The 4dσ level of FeH²⁶⁺ at R = 0.6 bohr

An electron in ℝ³ has H = −½Δ − 26/r_A − 1/r_B in atomic units, with A and B fixed 0.6 apart. In ξ = (r_A+r_B)/0.6 and η = (r_B−r_A)/0.6, 4dσ has axial angular momentum m = 0, one node in ξ and 2 nodes in η. We enclose the 4dσ eigenvalue E.

Bounds are rounded outwards (lower ones down, upper ones up). Gaps and percentages come from the printed numbers, unless stated otherwise.

At R = 0 the level is the 4d state of charge 27, at −729/32. 2sσ, 3pσ and 4dσ never cross, so at large R they end at −169/2 (n = 2 on A), −338/9 (n = 3 on A) and −169/8 (n = 4 on A), 4dσ with parabolic numbers n₁ = 1, n₂ = 2.

With E = −(50/9)p², 2r_Ar_B(H−E) splits into
X = −∂(ξ²−1)∂ + p²(ξ²−1) − 16.2ξ on ξ > 1 and Y = −∂(1−η²)∂ + p²(1−η²) − 15η on |η| < 1.
Let α be X's second eigenvalue, and β Y's third. Both grow with p, and they cancel at the p of 4dσ. So any p and λ with α ≥ λ ≥ −β prove E ≥ −(50/9)p², and the reverse inequalities prove the reverse.

For a lower bound take p = 2.03 and λ = −11, and put ν = 16.2/2p = 810/203 and x = 4.06(ξ−1). Expand in Laguerre functions, f = e^(−x/2) Σ cₖLₖ(x). X is the diagonal 8.12(k+1/2) − ν(ν−1) − 16.2, plus D†D with D = x d/dx + x/2 − 607/203. D†D is a sum of squares that link neighbouring k. Dropping the squares that reach k ≥ 4 can only lower X + 11. It leaves a diagonal tail ≥ 19.4 and this form, exact in the proof and rounded here:
−13.07c₀² − 4.951c₁² + 3.169c₂² + 11.29c₃² + (2.990c₀ + c₁)² + (1.990c₁ + 2c₂)² + (0.9901c₂ + 3c₃)².
Gaussian elimination, here and below on the exact form, gives the pivots −4.13 (c₀), 2.17 (c₁), 0.863 (c₂), 10.1 (c₃). Each negative one counts an eigenvalue under λ, and with one negative pivot, α ≥ −11.

On series Σ (2l+1)uₗPₗ(η) of Legendre polynomials, Y − 11 has the form Σ [(2l+1)(l²+l−26)uₗ² + 15(l+1)(uₗ−uₗ₊₁)² + 4.1209(l+1)(l+2)(uₗ−uₗ₊₂)²/(2l+3)]. Dropping the squares that reach l ≥ 8 leaves a tail ≥ 46 and this symmetric 8×8 band matrix:
l | diagonal | to l+1 | to l+2 | pivot
0 | −8.253 | −15 | −2.747 | −8.25
1 | −22.05 | −30 | −4.945 | 5.21
2 | −15.19 | −45 | −7.064 | −134
3 | 21.10 | −60 | −9.158 | 51.6
4 | 99.30 | −75 | −11.24 | 38.0
5 | 231.5 | −90 | −13.31 | 39.9
6 | 414.2 | −105 | – | 78.7
7 | 568.3 | – | – | 303
With 2 negative pivots, β ≥ 11 and E ≥ −(50/9)(2.03)² ≥ −22.90.

For an upper bound keep every square, but set the coefficients with k ≥ 4 or l ≥ 8 to zero, which can only raise α and β. At p = 2.02, λ = −11.02 and ν = 405/101, X + 11.02 gives
−13.21c₀² − 5.129c₁² + 2.951c₂² + 11.03c₃² + (3.010c₀ + c₁)² + (2.010c₁ + 2c₂)² + (1.010c₂ + 3c₃)² + (0.009901c₃)²,
with pivots −4.15 (c₀), 2.09 (c₁), 0.251 (c₂), −16.5 (c₃), so α < −11.02. Y − 11.02 gives Σ [(2l+1)(l²+l−26.02)uₗ² + 15(l+1)(uₗ−uₗ₊₁)² + 4.0804(l+1)(l+2)(uₗ−uₗ₊₂)²/(2l+3)]:
l | diagonal | to l+1 | to l+2 | pivot
0 | −8.300 | −15 | −2.720 | −8.30
1 | −22.16 | −30 | −4.896 | 4.95
2 | −15.38 | −45 | −6.995 | −142
3 | 20.82 | −60 | −9.068 | 50.4
4 | 98.94 | −75 | −11.13 | 35.8
5 | 231.0 | −90 | −13.18 | 26.8
6 | 429.1 | −105 | – | −79.6
7 | 705.2 | – | – | 1029
With 3 negative pivots, β < 11.02 and E < −22.66.

Keeping N Laguerre and L Legendre terms, and tuning p, gives these bounds on E. The spreads are the distances between the two bounds on α, and on β, at the true p.
N | L | α spread | β spread | lower | upper | gap/(−E) | time
0 | 0 | – | – | −110 | none | – | 7 ms
3 | 4 | 0.2 | 8 | −37.1 | −19.3 | 78% | 10 ms
3 | 6 | 0.2 | 0.8 | −24.0 | −22.4 | 7.0% | 8 ms
4 | 8 | 2×10⁻⁸ | 0.007 | −22.767 | −22.756 | 0.048% | 8 ms
4 | 10 | 2×10⁻⁸ | 1×10⁻⁵ | −22.756804 | −22.756787 | 7.5×10⁻⁵% | 9 ms
4 | 12 | 2×10⁻⁸ | 5×10⁻⁹ | −22.756787701 | −22.756787668 | 1.5×10⁻⁷% | 9 ms
The first row, with no squares, solves 6p + 8.1/p − 65.61/p² = 25.2. With long cuts but one whole group of squares omitted, the bound is −63.7 without 15(1−η) (180% too low), −28.7 without D†D (26% too low) and −28.7 without p²(1−η²) (26% too low).

Uncertified, the eigenfunctions of X and Y for 4dσ have ⟨ξ⟩ = 1.803, ⟨ξ²⟩ = 3.942, ⟨η⟩ = −0.017 and ⟨η²⟩ = 0.313. So ⟨1/r_A⟩ = (10/3)(1.803 − 0.017)/(3.942 − 0.313) = 1.64, ⟨1/r_B⟩ = (10/3)(1.803 + 0.017)/(3.942 − 0.313) = 1.67. Their unrounded values give ⟨−½Δ⟩ = 21.5 and, by the virial theorem, dE/dR = 2.0.

Changing B's charge at R = 0.6, cuts that reach a gap of 0.01% before rounding give:
Z_B | p | N | L | E
0 | 2.0 | 4 | 9 | [−21.126, −21.124]
0.25 | 2.0 | 4 | 9 | [−21.527, −21.525]
0.5 | 2.0 | 4 | 9 | [−21.932, −21.931]
0.75 | 2.0 | 4 | 9 | [−22.342, −22.341]
1 | 2.0 | 4 | 9 | [−22.758, −22.756]
1.25 | 2.0 | 4 | 9 | [−23.178, −23.177]
1.5 | 2.1 | 4 | 9 | [−23.604, −23.602]